Five neutrons in the 0g9/2 shell with J = 0 and J = 2 pairing: bounds on the lowest I = 17/2 level

Five neutrons occupy one j = 9/2 orbit, a finite basis of 10 states, as in the simplest model of ⁷³Ni on a ⁶⁸Ni core. In MeV,
H = −n₀ − n₂,
where n_J counts the pairs of angular momentum J = 0, 2, …, 8. Bound E, the lowest of the two levels with total spin I = 17/2.

Bounds are rounded outwards (lower ones down, upper ones up), and the certificate's collected terms down. Gaps and percentages come from the printed numbers.

⟨H⟩ depends only on the mean n_J ≥ 0, so minimizing it under any conditions that every state obeys bounds E from below. There are 5·4/2 = 10 pairs, so E ≥ 10·(−1) = −10. Written as a sum over pairs, I² fixes X = 6 n₂ + 20 n₄ + 42 n₆ + 72 n₈ at I(I + 1) + 5·3·j(j + 1) = 323/4 + 1485/4 = 452. These sum rules give −4.07, at n₂ = 134/33 and n₈ = 196/33.

The square of the rank-k multipole operator (k = 2, …, 9) can't be negative. Recoupled into pairs, it is G_k = 5 + 2 Σ R_k(J) n_J ≥ 0, with R_k(J) = −10{9/2 9/2 J; 9/2 9/2 k} (a 6j symbol). With v particles unpaired (the seniority), the quasi-spin Casimir gives n₀ = (5 − v)(7 − v)/20. The levels divide into 1 with v = 3 and 1 with v = 5, so n₀ ≤ 2/5.

Of these 9 inequalities the minimum violates two. Each step imposes the violated one that raises the bound most. Bounds come from the unrounded minima.
1. G₃ = 5 − (858 n₀ + 299 n₂ − 347 n₄ − 160 n₆ + 420 n₈)/429 is −3.64 there. Imposing G₃ ≥ 0 gives E ≥ −2.71, at n₂ ≈ 2.707, n₆ ≈ 2.978 and n₈ ≈ 4.315. In its place, G₄ (which was −0.027) would give −4.06.
2. G₆ = 5 + (858 n₀ − 416 n₂ + 328 n₄ − 365 n₆ − 75 n₈)/429 is −0.913 there. Imposing G₆ ≥ 0 gives E ≥ −2.62, at n₂ ≈ 2.61, n₄ ≈ 0.464, n₆ ≈ 2.38 and n₈ ≈ 4.54.
Now all 9 hold. For a certificate, subtract the conditions with rounded multipliers, collect terms, and give all 10 pairs the lowest coefficient:
H ≥ H − 0.3984 G₃ − 0.1048 G₆ − 0.01559 (X − 452)
≥ 4.5306 − 0.4128 n₀ − 0.7143 n₂ − 0.7142 n₄ − 0.7143 n₆ − 0.7142 n₈
≥ 4.5306 − 10·0.7143 ≥ −2.62.
Leaving out one group at a time, the linear program falls to −4.06 without the odd-rank G_k and to −2.71 without the even-rank G_k, and can spare seniority.

Trial states in this sector bound E from above. The one of seniority 3, with n_J ≈ 0.40, 0.97, 1.16, 3.83, 3.64, gives E ≤ −1.36. The best I = 17/2 vector in 5 determinants (5 ms), with n_J ≈ 0, 1.88, 1.50, 2.19, 4.42, gives E ≤ −1.878. (A state of greatest G₂ does as well, to two decimals.) The best vector's excess of 0.742 MeV over −2.62 comes from the certificate's terms (multiplier times value in the unrounded state), led by 0.3984·1.39 for G₃ (75%) and 0.1048·1.69 for G₆ (24%). The other 1% is rounding and smaller terms.

For O of the form a†a†a† (T1) or a†a†a (T2), the three-body terms of O†O + OO† ≥ 0 cancel, which leaves 22 matrix conditions on the n_J, of size ≤ 5. Step 2 violates nine, above all T2 at rank 3/2. That one implies 28 n₀ − 73 n₂ + 261 n₄ + 29 n₆ − 66 n₈ ≥ 0, where step 2 has −300, and this cut alone gives −2.27. With all 22, a minimum (uncertified) has n_J ≈ 0.06, 1.85, 1.51, 2.11, 4.47.
conditions | E ≥ | gap | time
sum rules | −4.07 | 402% | <1 ms
linear program | −2.62 | 136% | <1 ms
+ T1 | −1.96 | 15% | 20 ms
+ T2 | −1.903 | 4.6% | 30 ms
Gaps to the upper bound are shares of the 0.545 MeV of binding below −1.333, the mean energy of all states. So −1.903 ≤ E ≤ −1.878 MeV, with the lower bound from the T2 row, whose own certificate isn't printed.

Nearby spins have these numbers of levels, two lower bounds and upper bound.
I | levels | linear program | + T1, T2 | E ≤
9/2 | 3 | −3.49 | −2.80 | −2.24
11/2 | 2 | −3.32 | −2.66 | −2.10
13/2 | 2 | −3.11 | −2.45 | −1.91
15/2 | 2 | −2.88 | −2.20 | −1.36
17/2 | 2 | −2.62 | −1.91 | −1.87
19/2 | 1 | −2.32 | −1.57 | −0.72
21/2 | 1 | −1.81 | −1.16 | −1.14
25/2 | 1 | −1.24 | −0.38 | −0.37
A further trial vector, of unrestricted spin, puts the ground state at or below −2.74. Run on all 12 possible spins, listed or not, the linear program leaves I ≤ 15/2 for it, the least bound among the rest being −2.62 at I = 17/2. Adding T1 and T2 leaves 3/2 ≤ I ≤ 9/2, the least bound among the rest being −2.72 at I = 1/2.